Bottom of the lowest band, from local energies, in an oblique lattice with plane group p2

A particle in the infinite continuum has H = −∇² + V, where

V = −0.6 C₁ − 0.5 C₂
C₁ = cos y
C₂ = cos(x − y)

The coordinates are the phases bᵢ·r of the cell's reciprocal basis, so ∇² = ∂x² + 0.5∂x∂y + 1.5∂y², with energies in units of ħ²b₁²/2m. Reciprocal vectors G = (h, j) have integer entries, and |G|² = h² + 0.5hj + 1.5j². Bound the least energy E₀, which is measured from V's mean.

Bounds are rounded outwards (lower ones down, upper ones up). Percentages come from the printed numbers.

Term by term, V ≥ v = −(0.6×1 + 0.5×1) = −1.1. To improve on E₀ ≥ −1.1, write H = (∇ + ∇S)†·(∇ + ∇S) + ε, with S real and periodic. Here ε = V + ∇²S − |∇S|² is the local energy of exp(−S). The first term is nonnegative and annihilates exp(−S), so min ε ≤ E₀ ≤ max ε (Barta).

Build S from C₁ and C₂. Each symmetrized wave C below has −∇²C = tC, so its coefficient in ∇Cᵢ·∇Cⱼ is that in CᵢCⱼ times (tᵢ + tⱼ − t)/2.

wave | t | size at most
C₁ | 1.5 | 1
C₂ | 2 | 1
C₃ = cos x | 1 | 1
C₄ = cos(x − 2y) | 6 | 1
C₅ = cos 2y | 6 | 1
C₆ = cos(2x − 2y) | 8 | 1

C₁² = 1/2 + (1/2) C₅, so |∇C₁|² = 3/4 − (3/4) C₅
C₁C₂ = (1/2) C₃ + (1/2) C₄, so ∇C₁·∇C₂ = (5/8) C₃ − (5/8) C₄
C₂² = 1/2 + (1/2) C₆, so |∇C₂|² = 1 − C₆

For S = s₁C₁ + s₂C₂, ε has mean −0.75 s₁² − s₂², and its terms include C₁ times −0.6 − 1.5 s₁ and C₂ times −0.5 − 2 s₂.

The coefficients −0.4 and −0.25 would make ∇²S cancel V. Tuned for a term-by-term estimate, S = −0.29 C₁ − 0.25 C₂ gives
ε = −0.125575 − 0.165 C₁ − 0.090625 C₃ + 0.090625 C₄ + 0.063075 C₅ + 0.0625 C₆.
The waves add up to at most 0.4719 in size, so E₀ ≥ −0.598.

Tuned for the true minimum, S = −0.27 C₁ − 0.18 C₂ gives
ε = −0.087075 − 0.195 C₁ − 0.14 C₂ − 0.06075 C₃ + 0.06075 C₄ + 0.054675 C₅ + 0.0324 C₆.
Subdivision proves −0.391 ≤ ε ≤ 0.34 everywhere.

Since min ε is concave in S, it can be maximized numerically, and then proved by subdivision. The listed waves join S in order of their terms' sizes in the last ε above. The shortfall is measured from the upper end of −0.1800704 ≤ E₀ ≤ −0.1800703, which Ritz's method and a Schur complement give in 470 fully symmetric functions (the ground state is positive, so it has that symmetry).

waves in S | rounded coefficients of C₁, C₂ | E₀ ≥ | relative shortfall | time
C₁ and C₂ | −0.27, −0.18 | −0.391 | 117% | 43 ms
+ C₃, C₄ | −0.31, −0.21 | −0.288 | 60% | 46 ms
+ C₅, C₆ | −0.35, −0.22 | −0.223 | 24% | 52 ms
+ 6 more from the previous row's ε | −0.38, −0.24 | −0.192 | 6.6% | 0.1 s
+ 12 more from the previous row's ε | −0.39, −0.24 | −0.1820 | 1.1% | 0.2 s
+ 24 more from the previous row's ε | −0.39, −0.24 | −0.180159 | 0.049% | 0.8 s

Add one wave to C₁ and C₂ and optimize again. C₃ with a rounded coefficient of −0.12 gives E₀ ≥ −0.291 (removing 47% of the shortfall), C₄ with 0.024 gives −0.304 (41%), C₅ with 0.018 gives −0.331 (28%) and C₆ with 0.010 gives −0.339 (25%).

Second-order perturbation theory gives −0.6²×(1/2)/1.5 − 0.5²×(1/2)/2 ≈ −0.1825, which is provably too low, by about 1.3% of |E₀|.